A sum of squares for an Ising model with transverse fields on some sites on the complete graph of five sites

Each site has a spin ½ with Pauli matrices X, Y, Z, and a string is a product of these. Enclose the lowest eigenvalue E₀ of
  H = Z₁Z₂ + Z₁Z₃ + Z₁Z₄ + Z₁Z₅ + Z₂Z₃ + Z₂Z₄ + Z₂Z₅ + Z₃Z₄ + Z₃Z₅ + Z₄Z₅ − X₁ − 4X₄

Bounds are rounded outwards (lower ones down, upper ones up). Unless stated otherwise, percentages come from the rounded numbers as printed.

Giving each term its own lowest eigenvalue, E₀ ≥ −15. The aim is to write the energy as a constant plus squares A†A, whose means cannot be negative. H is unchanged by the site permutations (2 3 5) and (2 3). Average the ground state over the group that these generate, and write ≃ between operators that then have equal means. Then H ≃ 3Z₁Z₂ + Z₁Z₄ + 3Z₂Z₃ + 3Z₂Z₄ − X₁ − 4X₄. In A†A, two strings with real coefficients leave a cross term only if they commute, and a relative factor i reverses that. Take
  A₁ = 1 + Z₂Z₃ + Z₂Z₅ + Z₃Z₅
    A₁² = 4 + 4Z₂Z₃ + 4Z₂Z₅ + 4Z₃Z₅ ≃ 4 + 12Z₂Z₃
  A₂ = Z₁ − 7Z₄ − 2iY₁ + 8iY₄
    A₂†A₂ = 118 − 14Z₁Z₄ − 4X₁ − 112X₄ − 32Y₁Y₄
  A₃ = 9Z₁ + 6Z₂ + 8Z₃ + 9Z₄ + 6Z₅ − 6iY₁ − 8iY₄
    A₃†A₃ = 398 + 108Z₁Z₂ + 144Z₁Z₃ + 162Z₁Z₄ + 108Z₁Z₅ − 108X₁ + 96Z₂Z₃ + 108Z₂Z₄ + 72Z₂Z₅ + 144Z₃Z₄ + 96Z₃Z₅ + 108Z₄Z₅ − 144X₄ + 96Y₁Y₄ ≃ 398 + 360Z₁Z₂ + 162Z₁Z₄ − 108X₁ + 264Z₂Z₃ + 360Z₂Z₄ − 144X₄ + 96Y₁Y₄
Let W = 8A₁² + 3A₂†A₂ + A₃†A₃, and compare it with the energy term by term:
operator | coefficient in W | in 120H
Z₁Z₂ | 360 | 360
Z₁Z₄ | 3·(−14) + 162 = 120 | 120
Z₂Z₃ | 8·12 + 264 = 360 | 360
Z₂Z₄ | 360 | 360
X₁ | 3·(−4) − 108 = −120 | −120
X₄ | 3·(−112) − 144 = −480 | −480
Y₁Y₄ | 3·(−32) + 96 = 0 | 0
1 | 8·4 + 3·118 + 398 = 784 | 0
So 120H ≃ W − 784. As ⟨W⟩ ≥ 0, E₀ ≥ −98/15 ≥ −6.5334.

For an upper bound, take these blocks side by side (unnormalized, with Z = 1 on ↑):
  2|↑↑↓⟩ + 3|↑↓↓⟩ + 5|↓↑↓⟩ + 5|↓↓↓⟩ on sites 1, 4 and 5, with ⟨X₁⟩ = 50/63, ⟨Z₁⟩ = −37/63, ⟨X₄⟩ = 62/63, ⟨Z₄⟩ = ⟨Z₁Z₄⟩ = −5/63, ⟨Z₅⟩ = −1, ⟨Z₁Z₅⟩ = 37/63, ⟨Z₄Z₅⟩ = 5/63
  |↑↑⟩ on sites 2 and 3, with ⟨Z₂⟩ = ⟨Z₃⟩ = ⟨Z₂Z₃⟩ = 1
A term's mean is the product of its parts' means in the blocks. This gives ⟨H⟩ = −37/63 − 37/63 − 5/63 + 37/63 + 1 − 5/63 − 1 − 5/63 − 1 + 5/63 − 50/63 − 4·(62/63) = −136/21 ≤ −6.4761.

Hence −6.5334 ≤ E₀ ≤ −6.4761, a gap of 0.88% of the trial energy's depth below the spectrum's mean (at 0). Numerically (uncertified) E₀ ≈ −6.4780, so the lower bound has 97% of the slack. Of the unrounded lower bound's slack in the ground state, in shares rounded to add up, the squares in turn hold 0%, 32%, 68%.